Is there a complete gap above band 4 of a hexagonal lattice with plane group p31m?

An atom in the infinite continuum has H = −∇² + V with

V = −[cos(2x − y) + cos(x − 2y) + cos(x + y)] − [sin(2x − y) − sin(x − 2y) − sin(x + y)] − 1.5 [cos 2x + cos 2y + cos(2x − 2y)].

The coordinates are the phases bᵢ·r of the cell's reciprocal basis, so ∇² = ∂x² + ∂x∂y + ∂y², with energies in units of ħ²b₁²/2m. Reciprocal vectors G = (h, j) have integer entries, and |G|² = h² + hj + j². Bound Δ = min E₅(k) − max E₄(k), over the whole Brillouin zone of the primitive cell.

Bounds are rounded outwards (lower ones down, upper ones up), and squared distances are rounded up. Percentages and bounds on Δ come from the printed numbers, unless marked “before rounding” or “by slope”.

Term by term V ≥ −(1×3 + 1×3 + 1.5×3) = −10.5, and subdividing the cell proves V ≥ v = −7.51. Treated as separate oscillators (uncertified), the wells give Δ ≈ 3.0.

well at (in units of π) | per primitive cell | V | curvatures κ | quanta √(2κ) | lowest level
(0, 0) | 1 | −7.50 | 13.5, 13.5 | 5.20, 5.20 | −2.30
(0, 1.09) | 3 | −4.05 | 5.45, 10.8 | 3.30, 4.65 | −0.08

Symmetry and time reversal leave 1/12 of the zone, a triangle with corners Γ = (0, 0), M = (1/2, 0) and K = (1/3, 1/3), where |k|² ≤ 1/3. Plane waves up to a cutoff give upper bounds. On the rest H(k) ≥ d(G) = (|G| − |k|max)² − 7.51. If every d exceeds 1, subtracting Σ V|G⟩⟨G|V/(d − 1) over them (Schur) gives a lower matrix, whose levels below 1 are lower bounds at every k. Where a coarse search puts the edges, the two matrices give:

G² up to | waves | least d | E₄ at K | E₅ at Γ
3 | 13 | (√4 − 0.577)² − 7.51 ≈ −5.5 | ≤ −0.057, no lower bound | ≤ 0.751, no lower bound
4 | 19 | (√7 − 0.577)² − 7.51 ≈ −3.2 | ≤ −0.246, no lower bound | ≤ 0.549, no lower bound
13 | 55 | (√16 − 0.577)² − 7.51 ≈ 4.2 | [−0.614, −0.569] | [0.4031, 0.4124]
27 | 97 | (√28 − 0.577)² − 7.51 ≈ 14.7 | [−0.58122, −0.58035] | [0.409837, 0.409921]
49 | 187 | (√52 − 0.577)² − 7.51 ≈ 36.5 | [−0.580872, −0.580871] | [0.409877, 0.409878]

With 187 waves, the symmetry points and corners show that Δ ≤ 0.41 + 0.581 = 0.991:

k | levels for V = 0 | lower bands, roughly | E₄ | E₅
Γ | 0, 1 (×6) | −2.82, −0.92, −0.59 | [−0.589, −0.588] | [0.409, 0.410]
M | 1/4 (×2), 3/4 (×2), 7/4 (×4) | −2.82, −0.85, −0.73 | [−0.586, −0.585] | [0.736, 0.737]
K | 1/3 (×3), 4/3 (×3) | −2.82, −0.80, −0.80 | [−0.581, −0.580] | [0.893, 0.894]

In between, use that H(k) − |k|² is affine in k. Cut the domain into six cells and freeze the four lowest states of each centre. Their top Ritz value is at least E₄ and convex in k, so the corners prove E₄ ≤ −0.541:

corners | top Ritz value there
Γ, (1/4, 0), (1/12, 1/12) | −0.554, −0.569, −0.583
(1/12, 1/12), (1/4, 0), (1/6, 1/6) | −0.578, −0.574, −0.576
(1/6, 1/6), (1/3, 1/12), K | −0.566, −0.568, −0.541
(1/4, 0), M, (1/6, 1/6) | −0.575, −0.551, −0.556
(1/3, 1/12), (5/12, 1/6), K | −0.562, −0.579, −0.555
(1/3, 1/12), M, (5/12, 1/6) | −0.577, −0.574, −0.571

For E₅, cut the domain afresh, and in each cell add to the lower matrix a large multiple of the projector on the centre's four lowest states. That has rank four, so the least eigenvalue μ is still at most E₅. For any point c, μ − |k − c|² is concave in k, so its least value at the corners bounds the whole cell. With rounded entries this gives E₅ ≥ 0.403:

corners | μ there | c | squared distance to c | least difference
Γ, (1/8, 0), (1/24, 1/24) | 0.403, 0.438, 0.420 | Γ | 0, 0.016, 0.006 | 0.403
(1/24, 1/24), (1/8, 0), (1/12, 1/12) | 0.419, 0.441, 0.453 | (1/24, 1/24) | 0, 0.006, 0.006 | 0.419
(1/12, 1/12), (1/4, 0), (1/6, 1/6) | 0.447, 0.527, 0.567 | (1/12, 1/12) | 0, 0.021, 0.021 | 0.447
(1/8, 0), (1/4, 0), (1/12, 1/12) | 0.441, 0.529, 0.449 | (1/8, 0) | 0, 0.016, 0.006 | 0.441
(1/6, 1/6), M, K | 0.559, 0.705, 0.862 | (1/6, 1/6) | 0, 0.084, 0.084 | 0.559
(1/4, 0), M, (1/6, 1/6) | 0.530, 0.728, 0.555 | (1/4, 0) | 0, 0.063, 0.021 | 0.530

Conversely, E₄ ≥ −0.580872 at K and E₅ ≤ 0.409878 at Γ, so Δ ≤ 0.990750. The slack is the distance to that, as a share of its size. Now bisect the worst cell repeatedly, each half keeping its parent's bound if that is better. Here the corner values and distances aren't rounded. For comparison, the last column uses only that √(E + 7.51) has slope at most 1 in k, with at least as many cells.

cells | max E₄ ≤ | min E₅ ≥ | Δ ≥ | slack | time | Δ ≥, by slope
1 + 1 | −0.411 | 0.292 | 0.703 | 29% | 39 ms | −2.587
6 + 6 | −0.541 | 0.403 | 0.944 | 4.7% | 0.3 s | −0.517
24 + 24 | −0.5736 | 0.4098 | 0.9834 | 0.74% | 1.2 s | 0.311
100 + 24 | −0.58067 | 0.40987 | 0.99054 | 0.021% | 2.0 s | 0.693

So 0.99054 ≤ Δ ≤ 0.990750, and the gap is complete. Before rounding, the cutoff's uncertainty in the two levels behind the upper bound makes up under 1% of this interval. Discarding the cells whose bounds rule them out puts the maximum within 0.19 of K and the minimum within 0.00029 of Γ, up to symmetry, so the gap is indirect. The oscillator estimate is about 3.0 times the gap.

The same proof at other depths gives:

V scaled by | max E₄ | min E₅ | Δ
0.25 | [0.895, 0.896] | [0.909, 0.910] | [0.013, 0.015]
0.5 | [0.432, 0.433] | [0.774, 0.775] | [0.341, 0.343]
0.75 | [−0.052, −0.048] | [0.605, 0.606] | [0.653, 0.658]
1 | [−0.580872, −0.58067] | [0.40987, 0.409878] | [0.99054, 0.990750]